The transverse-field Ising model on a tetrahedron with a bridging site beside each edge, at Γ = 2

With Pauli matrices on 10 sites, H = C − Γ Σ Xᵢ and C = Σ J ZᵢZⱼ over 18 bonds:
J = 2 on 1–7, 2–9, 3–10
J = 1 on 1–2, 1–3, 1–5, 1–6, 2–3, 2–5, 2–8, 3–6, 3–8
J = −1 on 1–4, 2–4, 3–4, 4–7, 4–9, 4–10
Bound the lowest energy E₀.

Bounds are rounded outwards (lower ones down, upper ones up), and the values g(b) are rounded down before they are summed. Errors come from the printed bounds.

C is least, −9, in 52 configurations, such as {2,3,5,6,7} down, which frustrates 2–3, 2–4, 2–5, 3–4, 3–6, 4–7. So −9 − 10×2 = −29 ≤ E₀ ≤ −20, the energy with every X = 1. Give each site half of its bonds' energy, of size at most ½Σ|J|. Xᵢ anticommutes with that, so E₀ ≥ −3×√(2² + 1²) − 3×√(2² + 1.5²) − √(2² + 3²) − 3×√(2² + 3.5²) ≥ −29.908. That ignores frustration. Sharing out only 0.4C, and bounding the rest by C's minimum, E₀ ≥ −0.6×9 − 3×√(2² + 0.4²) − 3×√(2² + 0.6²) − √(2² + 1.2²) − 3×√(2² + 1.4²) ≥ −27.440.

No off-diagonal element is positive, so E₀ ≥ min Hψ/ψ over configurations, for any ψ > 0 (Barta). Take ψ = r^(C/2) with r = 0.838. If flipping site i raises C by 2bᵢ, then Hψ/ψ = Σ g(bᵢ) with g(b) = −b/2 − 2×0.838ᵇ, which is at least −4.081 at b = 7, −3.693 at 6, −3.327 at 5, −2.987 at 4, −2.677 at 3, −2.405 at 2, −2.176 at 1, −2 at 0, −1.887 at −1, −1.849 at −2, −1.899 at −3, −2.056 at −4, −2.34 at −5, −2.776 at −6, −3.392 at −7. The worst configuration at each value of C:
C | configurations | down spins of the worst | Hψ/ψ
−9 | 52 | {2,3,5,6,7} | g(7) + 2g(3) + g(2) + 3g(1) + 3g(0) ≥ −24.368
−7 | 78 | {3,5,7} | g(5) + 2g(3) + 2g(2) + g(1) + 2g(0) + 2g(−1) ≥ −23.441
−5 | 90 | {2,3,5,6,7,8} | g(7) + 2g(3) + g(1) + 3g(0) + 2g(−1) + g(−2) ≥ −23.234
−3 | 170 | {3,4,5,7} | g(7) + g(3) + g(2) + 2g(1) + 2g(0) + g(−2) + 2g(−3) ≥ −23.162
−1 | 150 | {1} | g(5) + g(4) + g(3) + 2g(0) + 2g(−1) + g(−2) + 2g(−3) ≥ −22.412
1 | 138 | {2,4,7} | g(7) + g(3) + g(1) + 2g(0) + g(−1) + 2g(−2) + g(−3) + g(−5) ≥ −22.758
3 | 148 | {3,4,5} | g(7) + g(2) + g(1) + 2g(0) + 4g(−3) + g(−4) ≥ −22.314
5 | 78 | {1,2,3,5,6,7} | 2g(3) + g(2) + 2g(−1) + 3g(−2) + g(−3) + g(−7) ≥ −22.371
7 | 48 | {1,4} | g(7) + g(1) + 2g(0) + g(−2) + 2g(−3) + g(−4) + 2g(−5) ≥ −22.64
9 | 34 | {} | g(6) + 3g(−1) + 3g(−2) + 3g(−5) ≥ −21.921
11 | 18 | {4,5,7} | g(3) + g(2) + g(−1) + 2g(−2) + 2g(−3) + g(−4) + g(−5) + g(−7) ≥ −22.253
13 | 6 | {4,5,6} | 2g(2) + g(−2) + 4g(−3) + 2g(−5) + g(−6) ≥ −21.711
15 | 6 | {4,7} | g(3) + 3g(−2) + 3g(−3) + g(−4) + 2g(−7) ≥ −22.761
17 | 6 | {4,5} | g(2) + 2g(−2) + 3g(−3) + 2g(−5) + g(−6) + g(−7) ≥ −22.648
21 | 2 | {4} | 3g(−2) + 3g(−3) + g(−6) + 3g(−7) ≥ −24.196
So Barta's bound is E₀ ≥ −24.368.

The eigenvector certifies −22.65691 ≤ E₀ ≤ −22.65690. It has mean X ≈ 0.89, and weight ≈ 0.26 on the 52 minima of C. Optimized Barta and Rayleigh bounds, with sizes counted after symmetry, and errors from that upper end relative to the 2.6569 that it gains below −20:
  log ψ ∝ C (1 parameter): −24.354 (64%) and −22.598 (2.2%)
  a weight per bond (5 parameters): −23.812 (43%) and −22.612 (1.7%)
  + ZᵢZⱼ at distance 2 (11 parameters): −22.969 (12%) and −22.6540 (0.11%)
  + all ZᵢZⱼ (12 parameters): −22.919 (9.9%) and −22.6553 (0.060%)
  + any function of each bᵢ (21 parameters): −22.736 (3.0%) and −22.6566 (0.011%)
Minimizing ⟨H⟩ subject only to ⟨O†O⟩ ≥ 0 needs no enumeration. It gives −22.846 (7.1%; 40 moments) with O spanned by 1 and single Paulis, −22.846 (7.1%; 85 moments) with bond ZZ too and −22.6603 (0.13%; 454 moments, 0.3 s) with all bond strings.

The two simple lower bounds at other fields, each retuned, with wC shared out among the sites and the rest bounded by C's minimum:
Γ | w | anticommutation ≥ | r | Barta ≥ | E₀ ≤
0.25 | 0.05 | −11.31 | 0.62 | −10.44 | −9.91
1 | 0.2 | −18.22 | 0.763 | −15.92 | −14.37
3 | 0.55 | −36.66 | 0.8763 | −33.42 | −31.89
10 | 1 | −102.71 | 0.9543 | −101.33 | −100.63